The scattering length of the potential r e^(−r²) in the s wave, bounded by its Born series

In the continuum in three dimensions, H = −∇² + g v(r) (ħ = 1, mass ½), with v(r) = r e^(−r²). At zero energy and ℓ = 0 the radial function R approaches 1 − a/r. How tightly do N Born terms confine a at g = −1.7 and g = 8, and what changes with ℓ = 1?

Bounds are rounded outwards (lower ones down, upper ones up), as is the limit on the eigenvalues x, but coefficients in formulas go to the nearest. Percentages, except shares of μ, come from the printed numbers.

In the Born series a = m₀g − m₁g² + m₂g³ − …, each order inserts v and the zero-energy Green function 1/max(r, s) once more. Piecewise Taylor polynomials enclose these nested integrals in 0.2 s:

m₀ = ∫ r² v dr = 1/2 = 0.5
m₁ ≈ 0.1689510, m₂ ≈ 0.05899821, m₃ ≈ 0.02066757, m₄ ≈ 0.007242615, m₅ ≈ 0.002538165

These are moments of a positive measure μ on the eigenvalues x of the Birman–Schwinger kernel K = √v (−∇²)⁻¹ √v, and a = ∫ g dμ/(1 + gx). Here Tr K = √π/4 ≈ 0.44311, which exceeds each x, so 0 < x < 1/2.2. For g > −2.2, Jensen's inequality for dμ shows that 0.500000g/(1 + 0.337902g) is below a for repulsion and above it for attraction. For x dμ it gives a ≤ 0.500000g − 0.168951g²/(1 + 0.349203g). For (1 − 2.2x)dμ, whose mean is (m₁ − 2.2m₂)/(m₀ − 2.2m₁) ≈ 0.305164, it gives a ≥ 0.390422g/(1 + 0.305164g) + 0.109578g/(1 + 5g/11). With m₀m₂ − m₁² ≈ 0.00095466, m₀m₃ − m₁m₂ ≈ 0.00036598 and m₁m₃ − m₂² ≈ 0.000011018, the two-point Gauss rule sharpens the first formula to (0.500000g + 0.0227284g²)/(1 + 0.383359g + 0.0115413g²). Decimals are shown rounded, while these formulas, the Born sums and the bounds use unrounded ones. The tables use such rules for N moments, fixing nodes at the ends of the range as needed (Radau, Lobatto), and gaps are relative to a as found by direct integration.

At g = −1.7 the sector has no bound state, since 1.7 < 2.2:
N | Born sum | lower | upper | gap
1 | −0.8500 | −3.74 | −0.85 | 141%
2 | −1.338 | −3.00 | −1.997 | 49%
3 | −1.628 | −2.20 | −2.0515 | 7.2%
4 | −1.801 | −2.066 | −2.055093 | 0.53%
5 | −1.904 | −2.05529 | −2.05513667 | 0.0075%
Direct integration (uncertified) gives −2.05513756, so the four-term sum misses by 12% and the Gauss rule by 0.0022%.

At g = 8 the series diverges, its radius being below m₀/m₁ ≈ 2.959:
N | Born sum | lower | upper | gap
1 | 4.000 | 0.86 | 4.00 | 277%
2 | −6.813 | 1.080 | 1.67 | 52%
3 | 23.39 | 1.096 | 1.150 | 4.8%
4 | −61.26 | 1.13507 | 1.146 | 0.96%
5 | 176.1 | 1.13520 | 1.135669 | 0.041%
6 | −489.3 | 1.1356197 | 1.135657 | 0.0033%
Direct integration (uncertified) gives 1.1356210, so the upper bound has 95% of the slack at N = 4.

With ℓ = 1, R approaches r − a/r²:
m₀ = ∫ r⁴ v dr/3 = 1/3 ≈ 0.3333333
m₁ ≈ 0.02122547, m₂ ≈ 0.001653896, m₃ ≈ 0.0001342392
Now Tr K = √π/12 ≈ 0.14770 and Tr K² ≈ 0.0075719, so 0 < x < 1/11.4. For g > −11.4, 0.129750g/(1 + 0.0259521g) + 0.203583g/(1 + 5g/57) ≤ a ≤ 0.333333g − 0.0212255g²/(1 + 0.0779203g). At g = −1.7 that is −0.637503 ≤ a ≤ −0.637374, around the integrated −0.63743677, a gap of 0.020% instead of 7.2%. The Gauss rule (0.333333g + 0.0106653g²)/(1 + 0.0956724g + 0.00113039g²) gives a ≤ −0.63743603. Numerically, the largest x is 1/12.15 instead of 1/2.853, and its share of μ 72% instead of 96%.